Lehmann's bounds on four ¹A₁ levels of He₃H⁵⁺ (T shape, R = 1.25 bohr)

Two electrons move in the continuum around fixed nuclei: He(2), He(3) and H are each a distance R from He(1), with He(2) and He(3) opposite and H at right angles to them, where R = 1.25. In atomic units Ĥ = h₁ + h₂ + 1/r₁₂, with h = −∇²/2 − 2/r_He(1) − 2/r_He(2) − 2/r_He(3) − 1/r_H. Energies omit the nuclear repulsion, 2/1.25 + 2·4/1.25 + 2·2/1.7678 + 4/2.5 ≈ 11.863. The point group is C2v, with He(1) at (0, 0, −0.18), He(2) at (0, 1.25, −0.18), He(3) at (0, −1.25, −0.18) and H at (0, 0, 1.07). In the sector ¹A₁ (totally symmetric), the levels are E₀ ≤ E₁ ≤ …, with each multiplet counted once. Enclose the lowest few together.

Energy bounds are rounded outwards (lower ones and ρ down, upper ones up), and certified gaps are rounded up. Heights above E₀ and their percentages come from the printed bounds.

The states of h below −1.77 are counted by the eigenvalues above 1 of its Birman–Schwinger kernel. Expanding that in 1540 Sturmians, with a bound on the rest, shows that eigenvalue number 16 is at most 0.966, so there are only 15: 7×a₁ + 4×b₂ + 3×b₁ + a₂. Gaussian orbitals |i⟩ approximate those, and 5×a₁ + 3×b₁ + 3×b₂ + a₂ more allow for correlation. Bounds on their residuals prove h ≥ Σ eᵢ|i⟩⟨i| − 1.77(1 − P), where P projects on all 27. These are the main ones used below, with their radius about the centre of charge, their mean inverse distance from each kind of centre (which shows where they sit) and their e:

orbital | √⟨r²⟩ | ⟨1/r_He(1)⟩ | ⟨1/r_He(2)⟩ | ⟨1/r_H⟩ | e
1a₁ | 0.868 | 1.92 | 0.91 | 0.81 | −6.109
1b₂ | 1.34 | 0.87 | 1.30 | 0.61 | −4.918
2a₁ | 1.42 | 1.15 | 1.23 | 0.65 | −4.070
3a₁ | 1.34 | 0.97 | 0.62 | 1.28 | −3.718
4a₁ | 1.9 | 0.75 | 0.58 | 0.58 | −2.691
5a₁ | 2.1 | 0.58 | 0.50 | 0.66 | −2.197

Without repulsion a configuration has its bare energy, the sum of its e. A state with an electron outside P is only known to lie above −6.109 − 1.77 = −7.879, a ceiling on every bound from these orbitals. Bazley's projection restores part of the repulsion: by Cauchy–Schwarz, 1/r₁₂ is at least the operator that is (Q r₁₂ Q)⁻¹ on a set Q of configurations and 0 elsewhere, so that replacement lowers every level.

Alone in Q, a configuration is lifted by 1/⟨r₁₂⟩, which is less than its true ⟨1/r₁₂⟩, while the others stay at their bare energies. The lowest few are:

sector | configuration | bare | ⟨r₁₂⟩ | bare + 1/⟨r₁₂⟩ | ⟨1/r₁₂⟩
¹A₁ | (1a₁)² | −6.109 − 6.109 = −12.218 | 1.100 | −11.31 | 1.22
¹A₁ | 1a₁ 2a₁ | −6.109 − 4.070 = −10.179 | 1.448 | −9.49 | 1.06
¹A₁ | (1b₂)² | −4.918 − 4.918 = −9.836 | 1.665 | −9.24 | 0.936
¹A₁ | 1a₁ 3a₁ | −6.109 − 3.718 = −9.827 | 1.397 | −9.11 | 0.946
¹A₁ | 1a₁ 4a₁ | −6.109 − 2.691 = −8.800 | 1.898 | −8.27 | 0.693
¹A₁ | 1a₁ 5a₁ | −6.109 − 2.197 = −8.306 | 2.101 | −7.83 | 0.574
¹A₁ | (2a₁)² | −4.070 − 4.070 = −8.140 | 1.761 | −7.57 | 0.881

That projection supplies a ρ ≤ Eₙ. Take the lowest n Ritz functions ψ of K correlated Gaussians, with upper bounds λ and residuals r = (Ĥ − λ)ψ. If their matrix of (Ĥ − x)(Ĥ − ρ) has k negative eigenvalues, then at least k levels lie between x and ρ, so Eₙ₋ₖ > x. That is Lehmann's bound. Even with half its kinetic energy, h is certified to stay above −8.5. So with T the electrons' kinetic energy and any s > 0, Ĥ + c ≥ (T + s)/2 for c = 17 + s/2. Dividing the product by Ĥ + c gives a weighted bound, in which (ρ + c)μ takes the place of ‖r‖² when x is near λ, for a certified μ ≥ 2⟨r|(T + s)⁻¹|r⟩. For comparison, "one by one" estimates the gap from applying that to single functions from the top down, each taking as its ρ the better of the result for the level above and Bazley's bound on it.

¹A₁ has 12·13/2 (a₁⊗a₁) + 7·8/2 (b₂⊗b₂) + 6·7/2 (b₁⊗b₁) + 2·3/2 (a₂⊗a₂) = 130 configurations. With Q made from the lowest orbitals:

orbitals | size of Q | E₀ ≥ | E₁ ≥ | E₂ ≥ | E₃ ≥ | E₄ ≥
1 | 1 | −11.309 | −10.179 | −9.836 | −9.827 | −8.800
2 | 2 | −11.286 | −10.179 | −9.827 | −9.204 | −8.800
3 | 4 | −11.254 | −9.827 | −9.471 | −8.991 | −8.800
4 | 7 | −11.241 | −9.469 | −9.093 | −8.981 | −8.800
6 | 12 | −11.224 | −9.465 | −9.092 | −8.975 | −8.306
9 | 18 | −11.221 | −9.460 | −9.083 | −8.967 | −8.306
15 | 45 | −11.212 | −9.442 | −9.055 | −8.946 | −8.239
21 | 83 | −11.199 | −9.438 | −9.044 | −8.926 | −8.205
27 | 130 | −11.169 | −9.394 | −9.008 | −8.877 | −8.194

Take n = 4, ρ = −8.194, s = 5 and c = 19.5. In brackets is each Ritz value's gap to its weighted lower bound, with both rounded outwards:

K | λ₀ | λ₁ | λ₂ | λ₃ | seconds
8 | −10.945 (4.644) | −9.219 (3.545) | −8.697 (3.108) | −8.478 (2.670) | 0.6
16 | −11.076 (0.413) | −9.303 (1.869) | −8.863 (2.098) | −8.721 (1.415) | 1.2
32 | −11.107 (0.118) | −9.336 (0.373) | −8.939 (0.672) | −8.779 (0.738) | 2.9
64 | −11.117 (0.029) | −9.352 (0.077) | −8.961 (0.178) | −8.797 (0.157) | 7.9
128 | −11.1203 (0.0042) | −9.355 (0.015) | −8.966 (0.035) | −8.801 (0.031) | 23
256 | −11.12075 (0.00059) | −9.3564 (0.0019) | −8.9678 (0.0047) | −8.8019 (0.0046) | 81

At K = 256, the certified gaps compare with the estimates from the matrix's diagonal alone:

level | ‖r‖²/(ρ − λ) | unweighted gap | μ(ρ + c)/(ρ − λ) | weighted gap | one by one
E₀ | 0.456/2.92675 ≈ 0.16 | 0.16 | 0.000150·11.306/2.92675 ≈ 0.00058 | 0.00059 | 0.00086
E₁ | 0.639/1.1624 ≈ 0.55 | 0.56 | 0.000189·11.306/1.1624 ≈ 0.0018 | 0.0019 | 0.0054
E₂ | 0.516/0.7738 ≈ 0.67 | 0.75 | 0.000317·11.306/0.7738 ≈ 0.0046 | 0.0047 | 0.021
E₃ | 0.541/0.6079 ≈ 0.89 | 0.81 | 0.000239·11.306/0.6079 ≈ 0.0044 | 0.0046 | 0.0044

level | leading configurations (uncertified) | best enclosure | height above E₀
E₀ | (1a₁)² 95% | [−11.12134, −11.12075] | —
E₁ | 1a₁ 2a₁ 62%, (1b₂)² 30% | [−9.3583, −9.3564] | [1.76245, 1.76494] (±0.071%)
E₂ | 1a₁ 3a₁ 85%, (1b₂)² 10% | [−8.9725, −8.9678] | [2.14825, 2.15354] (±0.12%)
E₃ | (1b₂)² 53%, 1a₁ 2a₁ 32% | [−8.8065, −8.8019] | [2.31425, 2.31944] (±0.11%)